Moments of a positive wave function for a sextic potential in two dimensions

(a) A particle in two dimensions has H = −∇² + V with V = r⁶ + r⁴ − r² (ħ²/2m = 1). E₀ is its lowest energy. Enclose E₀ by the method of Handy and Bessis, with no trial state.
(b) As in (a), with V = r⁶ + 4r⁴ − r².

Bounds are rounded outwards (lower ones down, upper ones up). Gaps and percentages come from the rounded numbers as printed.

(a) The ground state has no node, so work among radial states. Here ∇²ψ = ψ″ + ψ′/r, with weight r.

The lowest eigenfunction ψ is positive, so μₙ = (r²ⁿ e^(−r⁴/4 − r²/4), ψ) are moments of a positive measure; set μ₀ = 1. Moving H onto the test function gives Eμₙ = (H(r²ⁿ e^(−r⁴/4 − r²/4)), ψ), which fixes each next moment.

Eμ₀ = μ₀ + 11μ₁/4 gives μ₁ = (4E − 4)/11. Now μ₁ ≥ 0, that is E ≥ 1.

Eμ₁ = −4μ₀ + 3μ₁ + 27μ₂/4 gives μ₂ = (16E² − 64E + 224)/297. By Cauchy–Schwarz, μ₀μ₂ − μ₁² ≥ 0, that is −16E² + 10E + 127 ≥ 0. Its real zeros are near −2.52 and 3.1471. It is negative for E ≥ 3.15, so E₀ < 3.15.

Eμ₂ = −16μ₁ + 5μ₂ + 43μ₃/4 gives μ₃ = (64E³ − 576E² + 9088E − 11392)/12771. By Cauchy–Schwarz, μ₁μ₃ − μ₂² ≥ 0, that is −16E⁴ + 74E³ + 2185E² − 3824E − 3622 ≥ 0. Its real zeros are near −10.4, −0.686, 2.3601 and 13.4. It is negative on [1, 2.36], so E₀ > 2.36.

Eμ₃ = −36μ₂ + 7μ₃ + 59μ₄/4 gives μ₄ = (256E⁴ − 4096E³ + 151552E² − 696320E + 1705984)/753489. By Cauchy–Schwarz, μ₂μ₄ − μ₃² ≥ 0, that is −16E⁶ + 202E⁵ + 7275E⁴ − 56608E³ − 267936E² + 198920E + 2142372 ≥ 0. Its real zeros are near −18.9, 2.7114, 10.3 and 24.2. It is negative on [2.72, 3.15], so E₀ < 2.72.

So 2.36 ≤ E₀ ≤ 2.72, a gap of 13% of the zero-point energy (2.75). Numerically (uncertified) E₀ ≈ 2.568. On the same scale the lower bounds 1.00 and 2.36 miss it by 57% and 7.6%, and the upper bounds 3.15 and 2.72 by 21% and 5.5%.

(b) The lowest eigenfunction ψ is positive, so μₙ = (r²ⁿ e^(−r⁴/4 − r²), ψ) are moments of a positive measure; set μ₀ = 1. Moving H onto the test function gives Eμₙ = (H(r²ⁿ e^(−r⁴/4 − r²)), ψ), which fixes each next moment.

Eμ₀ = 4μ₀ − μ₁ gives μ₁ = 4 − E. Now μ₁ ≥ 0, that is E ≤ 4.

Eμ₁ = −4μ₀ + 12μ₁ + 3μ₂ gives μ₂ = (−E² + 16E − 44)/3. By Cauchy–Schwarz, μ₀μ₂ − μ₁² ≥ 0, that is −E² + 10E − 23 ≥ 0. Its real zeros are near 3.58579 and 6.41. It is negative for E ≤ 3.585, so E₀ > 3.585.

Eμ₂ = −16μ₁ + 20μ₂ + 7μ₃ gives μ₃ = (−E³ + 36E² − 412E + 1072)/21. By Cauchy–Schwarz, μ₁μ₃ − μ₂² ≥ 0, that is −E⁴ + 26E³ − 185E² + 424E − 172 ≥ 0. Its real zeros are near 0.512, 3.622734, 5.76 and 16.1. It is negative on [3.6228, 4], so E₀ < 3.6228.

Eμ₃ = −36μ₂ + 28μ₃ + 11μ₄ gives μ₄ = (−E⁴ + 64E³ − 1672E² + 16640E − 41104)/231. By Cauchy–Schwarz, μ₂μ₄ − μ₃² ≥ 0, that is −E⁶ + 58E⁵ − 1035E⁴ + 6608E³ − 12456E² − 3040E + 4752 ≥ 0. Its real zeros are near −0.625, 0.578, 3.616424, 7.33, 15.9 and 31.2. It is negative on [3.585, 3.6164], so E₀ > 3.6164.

So 3.6164 ≤ E₀ ≤ 3.6228, a gap of 0.17% of the zero-point energy (3.68). Numerically (uncertified) E₀ ≈ 3.61761. On the same scale the lower bounds 3.5850 and 3.6164 miss it by 0.89% and 0.033%, and the upper bounds 4.0000 and 3.6228 by 10% and 0.14%.